Slowest relaxation of exchange of single quanta between equally spaced levels

N particles react by
A + C ⇌ 2B, k = 1 forward, 6 back
A + D ⇌ B + C, k = 3 forward, 2 back
A + E ⇌ B + D, k = 1 forward, 4 back
A + F ⇌ B + E, k = 1 forward, 2 back
B + D ⇌ 2C, k = 9 forward, 1 back
B + E ⇌ C + D, k = 3 forward, 2 back
B + F ⇌ C + E, k = 3 forward, 1 back
C + E ⇌ 2D, k = 1 forward, 6 back
C + F ⇌ D + E, k = 1 forward, 3 back
D + F ⇌ 2E, k = 2 forward, 1 back
at rates k·nn′/N, or k·n(n − 1)/N for like reactants. Bound the master equation's least nonzero decay rate Δ, over all compositions, as N → ∞.

All bounds are rounded outwards (lower ones down, upper ones up). The percentage width comes from the printed bounds.

Write dp/dt = −Hp/N. Detailed balance holds at A:B:C:D:E:F = 2:1:3:1:2:2, so H is similar to a sum of positive terms hᵢⱼ, one for each pair of particles. It conserves n(B) + 2n(C) + 3n(D) + 4n(E) + 5n(F). Two particles: H = [[1,−12], [−1,12]] on AC,BB; H = [[3,−2], [−3,2]] on AD,BC; H = [[1,−4,0], [−1,13,−2], [0,−9,2]] on AE,BD,CC; H = [[1,−2,0], [−1,5,−2], [0,−3,2]] on AF,BE,CD; H = [[3,−1,0], [−3,2,−12], [0,−1,12]] on BF,CE,DD; H = [[1,−3], [−1,3]] on CF,DE; H = [[2,−2], [−2,2]] on DF,EE; and H = 0 on any other pair. So a pair term has norm at most 14.709.

Upper bounds. The fractions obey a′ = −ac − 3ad − ae − af + 6b² + 2bc + 4bd + 2be, b′ = 2ac + 3ad + ae + af − 12b² − 2bc − 13bd − 5be − 3bf + c² + 2cd + ce, c′ = −ac + 3ad + 6b² − 2bc + 18bd + 3be + 3bf − 2c² − 2cd − 2ce − cf + 6d² + 3de, d′ = −3ad + ae + 2bc − 13bd + 3be + c² − 2cd + 2ce + cf − 12d² − 3de − 2df + e², e′ = −ae + af + 4bd − 5be + 3bf + 2cd − 2ce + cf + 6d² − 3de + 4df − 2e², f′ = −af + 2be − 3bf + ce − cf + 3de − 2df + e². Near an equilibrium, linear observables are eigenfunctions up to an error of order 1/√N, so each nonzero eigenvalue x of the linearized dynamics is at least Δ. Among the species present, its matrix is minus the Jacobian. For absent species it is instead minus the rate matrix of one such particle in that background, which counts as lost when a reaction leaves two of them. A search for equilibria with low x gave these examples. By composition A:B:C:D:E:F,
1:0:0:0:0:0 has [[0,0,0,0,0,0], [0,0,0,0,0,0], [0,0,1,0,0,0], [0,0,0,3,0,0], [0,0,0,0,1,0], [0,0,0,0,0,1]], x²(x − 1)³(x − 3) = 0, so Δ ≤ 1.
0:0:0:0:0:1 has [[1,0,0,0,0,0], [0,3,0,0,0,0], [0,0,1,0,0,0], [0,0,0,2,0,0], [0,0,0,0,0,0], [0,0,0,0,0,0]], x²(x − 1)²(x − 2)(x − 3) = 0, so Δ ≤ 1.
1024:128:96:8:4:1 has [[125,−1768,768,2560,768,1024], [−221,3391,−2004,−1600,−480,−640], [72,−1503,1689,−5292,−216,−288], [20,−100,−441,5134,−1584,−80], [3,−15,−9,−792,1896,−1536], [1,−5,−3,−10,−384,1520]]/1261, so Δ ≤ 0.7504.
2:1:3:1:2:2 has [[10,−26,0,2,0,2], [−13,59,−12,1,0,1], [0,−36,24,−36,0,0], [1,1,−12,59,−12,−1], [0,0,0,−24,24,−12], [2,2,0,−2,−12,10]]/11, x²(14641x⁴ − 247566x³ + 1391016x² − 2911392x + 1866240) = 0, so Δ ≤ 1.162.
1:1:6:4:16:32 has [[66,−72,−1,−1,−1,1], [−72,264,−36,−2,−2,2], [−6,−216,99,−105,−3,3], [−4,−8,−70,236,−36,2], [−16,−32,−8,−144,94,−26], [32,64,16,16,−52,18]]/60, x²(180000x⁴ − 2331000x³ + 10014700x² − 16053950x + 8219449) = 0, so Δ ≤ 1.014.

Lower bounds. H² sums products of pair terms that coincide (≥ 0), share one particle (T) or are disjoint (R ≥ 0). If T + tR ≥ κH for n particles and some fixed t, averaging over the n-subsets of N particles gives T + tR(n − 3)/(N − 3) ≥ κH(N − 2)/(n − 2). For large N the left side is at most H², so Δ ≥ κ/(n − 2). For n = 3, κ is the least generalized eigenvalue away from the zero mode. On the worst classes of connected states on which H acts:
AAF,ABE,ACD,BBD,BCC: H = [[2,−2,0,0,0], [−2,6,−2,−8,0], [0,−3,6,−12,−4], [0,−1,−1,38,−2], [0,0,−3,−18,6]], T = [[2,−4,0,16,0], [−4,16,−2,−216,16], [0,−3,28,−276,−4], [2,−27,−23,962,−54], [0,18,−3,−486,42]], 5κ⁴ − 154κ³ + 722κ² − 812κ + 107 = 0, κ = 0.1515
ABF,ACE,ADD,BBE,BCD,CCC: H = [[4,−1,0,−4,0,0], [−3,4,−12,−12,−4,0], [0,−1,18,0,−2,0], [−1,−1,0,22,−2,0], [0,−1,−6,−6,17,−6], [0,0,0,0,−9,6]], T = [[8,1,0,−68,8,0], [3,10,−72,−120,20,0], [0,−6,162,24,−56,12], [−17,−10,24,290,−60,12], [6,5,−168,−180,160,−48], [0,0,54,54,−72,24]], 71κ⁵ − 2130κ⁴ + 19560κ³ − 57950κ² + 40657κ + 1040 = 0, κ = −0.02470
ACF,ADE,BBF,BCE,BDD,CCD: H = [[3,−3,−12,−2,0,0], [−1,7,0,−2,−8,0], [−1,0,18,−1,0,0], [−1,−3,−6,9,−12,−4], [0,−1,0,−1,38,−2], [0,0,0,−3,−18,6]], T = [[6,−12,−84,6,48,0], [−4,34,24,−12,−224,16], [−7,6,162,−20,0,4], [3,−18,−120,57,−300,−8], [2,−28,0,−25,962,−54], [0,18,18,−6,−486,42]], 51κ⁵ − 2186κ⁴ + 27176κ³ − 122947κ² + 192612κ − 48998 = 0, κ = 0.3125
AFF,BEF,CDF,CEE,DDE: H = [[2,−2,0,0,0], [−2,8,−2,−2,0], [0,−3,5,−2,−6], [0,−3,−2,6,−12], [0,0,−1,−2,18]], T = [[2,−8,0,4,0], [−8,35,−8,−14,24], [0,−12,19,4,−90], [6,−21,4,24,−108], [0,6,−15,−18,174]], 11κ⁴ − 183κ³ + 834κ² − 1029κ − 137 = 0, κ = −0.1210
CFF,DEF,EEE: H = [[2,−3,0], [−2,5,−6], [0,−2,6]], T = [[2,−9,18], [−6,23,−42], [4,−14,24]], κ² − 5κ − 2 = 0, κ = (5 − √33)/2
That proves nothing.
For n = 4, t = 1, κ is the least generalized eigenvalue away from the zero mode. On the worst classes of connected states on which H acts:
AAAF,AABE,AACD,ABBD,ABCC,BBBC: H = [[3,−2,0,0,0,0], [−3,7,−2,−8,0,0], [0,−3,10,−12,−4,0], [0,−2,−2,41,−2,−6], [0,0,−6,−18,8,−36], [0,0,0,−3,−2,42]], T + R = [[6,−8,0,16,0,0], [−12,34,−4,−248,16,48], [0,−6,88,−360,−28,216], [6,−62,−60,1222,−48,−396], [0,36,−42,−432,128,−1224], [0,6,18,−198,−68,1356]], 137κ⁵ − 9950κ⁴ + 224715κ³ − 1646810κ² + 3750812κ − 1839816 = 0, κ = 0.6702
the 8 states connected to AABF: κ = 0.7751
AFFF,BEFF,CDFF,CEEF,DDEF,DEEE: H = [[3,−2,0,0,0,0], [−3,11,−2,−2,0,0], [0,−3,8,−2,−6,0], [0,−6,−4,7,−12,−9], [0,0,−2,−2,22,−6], [0,0,0,−1,−4,15]], T + R = [[6,−16,0,4,0,0], [−24,88,−16,−22,24,18], [0,−24,56,−4,−132,54], [18,−66,−8,52,−120,−90], [0,12,−44,−20,348,−180], [0,6,12,−10,−120,198]], 86κ⁵ − 3497κ⁴ + 49302κ³ − 294424κ² + 675784κ − 258192 = 0, κ = 0.4715
CFFF,DEFF,EEEF: H = [[3,−3,0], [−3,7,−6], [0,−4,6]], T + R = [[6,−18,18], [−18,54,−54], [12,−36,36]], κ(κ − 8) = 0, κ = 0
That proves nothing.

Lower bounds on Δ as n grows. Knabe's version uses only the n-particle gap ε and the pair term's norm, and the other columns are κ/(n − 2):
n | largest matrix | gap ε of H ≥ | Knabe (ε − 14.709)/(n − 2) | t = 0 | t = 1 | t = 100 | seconds
3 | 6 | 1.725 | none | fails (≈ −0.37) | fails (≈ −0.37) | fails (≈ −0.37) | 0.07
4 | 12 | 2.248 | none | none | none | none | 0.08
5 | 20 | 2.838 | none | 0.191 | 0.191 | 0.191 | 0.2
7 | 49 | 4.128 | none | 2/5 | 2/5 | 2/5 | 0.7
10 | 141 | 6.233 | none | 0.514 | 0.537 | 0.556 | 1

So 0.556 ≤ Δ ≤ 0.7504, a width of 26% of the upper bound. A worst state (uncertified) at n = 10, t = 100 has mean composition ≈0:≈0:8:<1:5:87%, against 81:10:8:1:<1:<1% for the best equilibrium above.